A donor with 13 nuclei, in a field

An electron spin 1/2 has H = 50 Sᶻ + Σ A S·I (model values, MHz) with 1 × ³¹P (I = 1/2, A = 40), 6 × ²⁹Si (I = 1/2, A = 5) and 6 × ²⁹Si (I = 1/2, A = 4). Bound the lowest energy E at M = Sᶻ + Σ Iᶻ = −4, 0 and 3.

Bounds are rounded outwards (lower ones down, upper ones up), and the pieces' minima and the coefficients in Hψ/ψ are rounded down. Gains and percentages come from the printed bounds.

A star of bonds has no sign problem, so by Perron–Frobenius each group's total spin K is maximal in the lowest state, K = (1/2, 3, 3). Give each a piece A S·K + βSᶻ − μm, with m = Sᶻ + Kᶻ. These sum to H − μM if Σβ = 50 + 2μ, and then E ≥ μM + the sum of their minima. Their lower Breit–Rabi levels are −A/4 − μm − ½√(A²(K+½)² + 2Aβm + β²), or AK/2 ± β/2 − μm in the stretched states m = ±(K+½). With μ = 0, β = (47, 2, 1) gives E ≥ −40.859 − 10.741 − 8.366 = −59.966 at every M.

Barta's bound is E ≥ min Hψ/ψ for any ψ > 0, with the off-diagonal elements made negative. View a group as 2K qubits with n up, and take ψ = Π zⁿ. To the diagonal energy, flip-flops add −Σ|A|z(2K − n)/2 with the electron up, and −Σ|A|n/(2z) with it down.

M = −4. The basis state Sᶻ = −1/2, Kᶻ = (1/2, −1, −3) gives E ≤ −(50 + 40×1/2 − 5×1 − 4×3)/2 = −26.5. With μ = −2.5 the minima are:
  A = 40, β = 16, at m = 0: −10 − ½√(40² + 16²) ≥ −31.541
  A = 5, β = 15, at m = −5/2: −1.25 − 6.25 − ½√(17.5² − 375 + 15²) ≥ −13.750
  A = 4, β = 14, at m = −5/2: −1 − 6.25 − ½√(14² − 280 + 14²) ≥ −12.542
So E ≥ −31.541 − 13.750 − 12.542 + 10 = −47.833. With z = (1.65, 0.833, 0.571), Hψ/ψ is at least:
  electron up, Σn = 2: −50.847 + 53n₁ + 4.582n₂ + 3.142n₃, least at (0, 0, 2): −44.563
  electron down, Σn = 3: −1.5 − 32.122n₁ − 5.502n₂ − 5.503n₃, least at (1, 0, 2): −44.628
So E ≥ −44.628 by Barta. Diagonalizing 12 states certifies [−38.1587, −38.1586], with ⟨Kᶻ⟩ ≈ (0.27, −1.64, −2.35).

M = 0. The basis state Sᶻ = −1/2, Kᶻ = (1/2, 3, −3) gives E ≤ −(50 + 40×1/2 + 5×3 − 4×3)/2 = −36.5. With μ = −1.4 the minima are:
  A = 40, β = 24.2, at m = 0: −10 − ½√(40² + 24.2²) ≥ −33.376
  A = 5, β = 12, at m = 1/2: −1.25 + 0.7 − ½√(17.5² + 60 + 12²) ≥ −11.845
  A = 4, β = 11, at m = −1/2: −1 − 0.7 − ½√(14² − 44 + 11²) ≥ −9.962
So E ≥ −33.376 − 11.845 − 9.962 = −55.183. With z = (1.9, 1.9, 1.1), Hψ/ψ is at least:
  electron up, Σn = 6: −78.2 + 58n₁ + 7.25n₂ + 4.2n₃, least at (0, 0, 6): −53
  electron down, Σn = 7: −1.5 − 30.527n₁ − 3.816n₂ − 3.819n₃, least at (1, 0, 6): −54.941
So E ≥ −54.941 by Barta. Diagonalizing 26 states certifies [−45.4418, −45.4417], with ⟨Kᶻ⟩ ≈ (0.35, 0.68, −0.68).

M = 3. The basis state Sᶻ = −1/2, Kᶻ = (1/2, 3, 0) gives E ≤ −(50 + 40×1/2 + 5×3)/2 = −42.5. With μ = −0.8 the minima are:
  A = 40, β = 34.4, at m = 0: −10 − ½√(40² + 34.4²) ≥ −36.379
  A = 5, β = 7, at m = 3/2: −1.25 + 1.2 − ½√(17.5² + 105 + 7²) ≥ −10.777
  A = 4, β = 7, at m = 3/2: −1 + 1.2 − ½√(14² + 84 + 7²) ≥ −8.870
So E ≥ −36.379 − 10.777 − 8.870 − 2.4 = −58.426. With z = (2.4, 3.85, 5.07), Hψ/ψ is at least:
  electron up, Σn = 9: −165.09 + 68n₁ + 12.125n₂ + 12.14n₃, least at (0, 6, 3): −55.92
  electron down, Σn = 10: −1.5 − 28.334n₁ − 3.15n₂ − 2.395n₃, least at (1, 6, 3): −55.919
So E ≥ −55.92 by Barta. Diagonalizing 16 states certifies [−49.9614, −49.9613], with ⟨Kᶻ⟩ ≈ (0.40, 1.99, 1.01).

Each bound's distance from the upper end of E's enclosure, relative to that end's gain below the basis state. The last two bounds optimize a log ψ that is quadratic in the n's:
M | gain | pieces | Barta | quadratic, lower | quadratic, upper
−4 | 11.6586 | 83% | 55% | −38.27 (0.96%) | −38.1566 (0.017%)
0 | 8.9417 | 109% | 106% | −45.65 (2.3%) | −45.4363 (0.060%)
3 | 7.4613 | 113% | 80% | −50.13 (2.3%) | −49.9568 (0.060%)